Li²⁺ in a spherical cavity with a harmonic potential and a Robin wall: local-energy bounds

In atomic units, H = −½∇² − 3/r + 2r² acts in the 3D continuum region r < 1.5, with ∂ψ/∂r = −ψ at r = 1.5. Bound E, the lowest level with ℓ = 0, from both sides. Levels are counted within that sector.

Bounds are rounded outwards (lower ones down, upper ones up). Gaps come from the printed numbers.

Put r = 1.5x and write the radial function as f(x). On 0 < x < 1,
  Hf = [−4x f″ − 8f′ − (36 − 81x³)f]/(18x).
The boundary condition is f′(1) = −(3/2)f(1). If f > 0 inside, E lies between the extremes of the local energy e = Hf/f (Barta). For e to stay finite, f needs f′(0) = −(9/2)f(0) (the cusp).

For f = a₀ + a₁x + a₂x² that means 9a₀ + 2a₁ = 0 and 3a₀ + 5a₁ + 7a₂ = 0, so f = 14 − 63x + 39x². It has a zero between 0 and 1/2, since f(1/2) = −31/4, and gives no bound.

Degree 5 allows:
  f = 122 − 549x + 1108x² − 1194x³ + 663x⁴ − 148x⁵,
  f′ = −549 + 2216x − 3582x² + 2652x³ − 740x⁴,
  f″ = 2216 − 7164x + 7956x² − 2960x³,
  18x·Hf = −6828x + 17424x² − 174x³ − 50577x⁴ + 95076x⁵ − 96714x⁶ + 53703x⁷ − 11988x⁸,
  e = (−2276 + 5808x − 58x² − 16859x³ + 31692x⁴ − 32238x⁵ + 17901x⁶ − 3996x⁷)/(732 − 3294x + 6648x² − 7164x³ + 3978x⁴ − 888x⁵).
Expand both polynomials in x^j(1 − x)^(7 − j):
j | numerator | denominator | ratio
0 | −2276 | 732 | −3.11
1 | −10124 | 1830 | −5.53
2 | −13006 | 2256 | −5.77
3 | −9689 | 2286 | −4.24
4 | 176 | 1542 | 0.11
5 | 428 | 504 | 0.85
6 | −309 | 102 | −3.03
7 | −26 | 12 | −2.17
The denominators are positive, so f has no other zero and e is a weighted mean of the ratios. Rows 2 and 5 prove −5.77 ≤ E ≤ 0.85. Subdivision sharpens that to −4.52 ≤ E ≤ −1.21, with e least near x = 0.33.

Degree 7 does better:
  f = 232 − 1044x + 2211x² − 2903x³ + 2558x⁴ − 1486x⁵ + 512x⁶ − 78x⁷,
  f′ = −1044 + 4422x − 8709x² + 10232x³ − 7430x⁴ + 3072x⁵ − 546x⁶,
  f″ = 4422 − 17418x + 30696x² − 29720x³ + 15360x⁴ − 3276x⁵,
  18x·Hf = −15480x + 59748x² − 81340x³ + 1668x⁴ + 146571x⁵ − 236103x⁶ + 210006x⁷ − 120366x⁸ + 41472x⁹ − 6318x¹⁰,
  e = (−15480 + 59748x − 81340x² + 1668x³ + 146571x⁴ − 236103x⁵ + 210006x⁶ − 120366x⁷ + 41472x⁸ − 6318x⁹)/(4176 − 18792x + 39798x² − 52254x³ + 46044x⁴ − 26748x⁵ + 9216x⁶ − 1404x⁷).
Expand both polynomials in x^j(1 − x)^(9 − j):
j | numerator | denominator | ratio
0 | −15480 | 4176 | −3.707
1 | −79572 | 18792 | −4.234
2 | −160636 | 39798 | −4.036
3 | −195088 | 50940 | −3.830
4 | −156153 | 42102 | −3.709
5 | −93248 | 23328 | −3.997
6 | −36668 | 8946 | −4.099
7 | −8712 | 2304 | −3.781
8 | −1507 | 378 | −3.987
9 | −142 | 36 | −3.944
Rows 1 and 0, rounded outwards, prove −4.235 ≤ E ≤ −3.706. Subdivision sharpens that to −3.997 ≤ E ≤ −3.706, with e least near x = 0.27.

The next level in the sector is Δ ≈ 5.88 higher. Polynomials fitted to flatten e about a numerical solution's energy, checked exactly, give:
degree | lower | upper | gap/Δ | seconds
4 | −9 | 3 | 2.0 | 0.01
6 | −4.11 | −3.69 | 0.071 | 0.009
8 | −3.963 | −3.943 | 0.0034 | 0.02
10 | −3.95358 | −3.95306 | 8.8e-5 | 0.02
13 | −3.9533189 | −3.9533166 | 3.9e-7 | 0.07

At E ≈ −3.953 the eigenfunction's series begins 1 − 4.5x + 9.71x² − 14.0x³ + 15.9x⁴ − 16.1x⁵, and f/232 begins 1 − 4.5x + 9.53x² − 12.5x³ + 11.0x⁴ − 6.41x⁵. The printed f of degree 7 has ⟨r⟩ ≈ 0.4479, against 0.4474 for the eigenfunction (both uncertified). Its bounds are 0.049 Δ apart, while its mean energy is only 9.7e-6 Δ above E (from unrounded values).

Local-energy bounds on the lowest level at four values of ℓ:
ℓ | lower | upper
0 | −3.9534 | −3.9533
1 | 1.0741 | 1.0742
2 | 3.7385 | 3.7386
3 | 6.4117 | 6.4118
So E lies below every level of ℓ = 1, 2 and 3.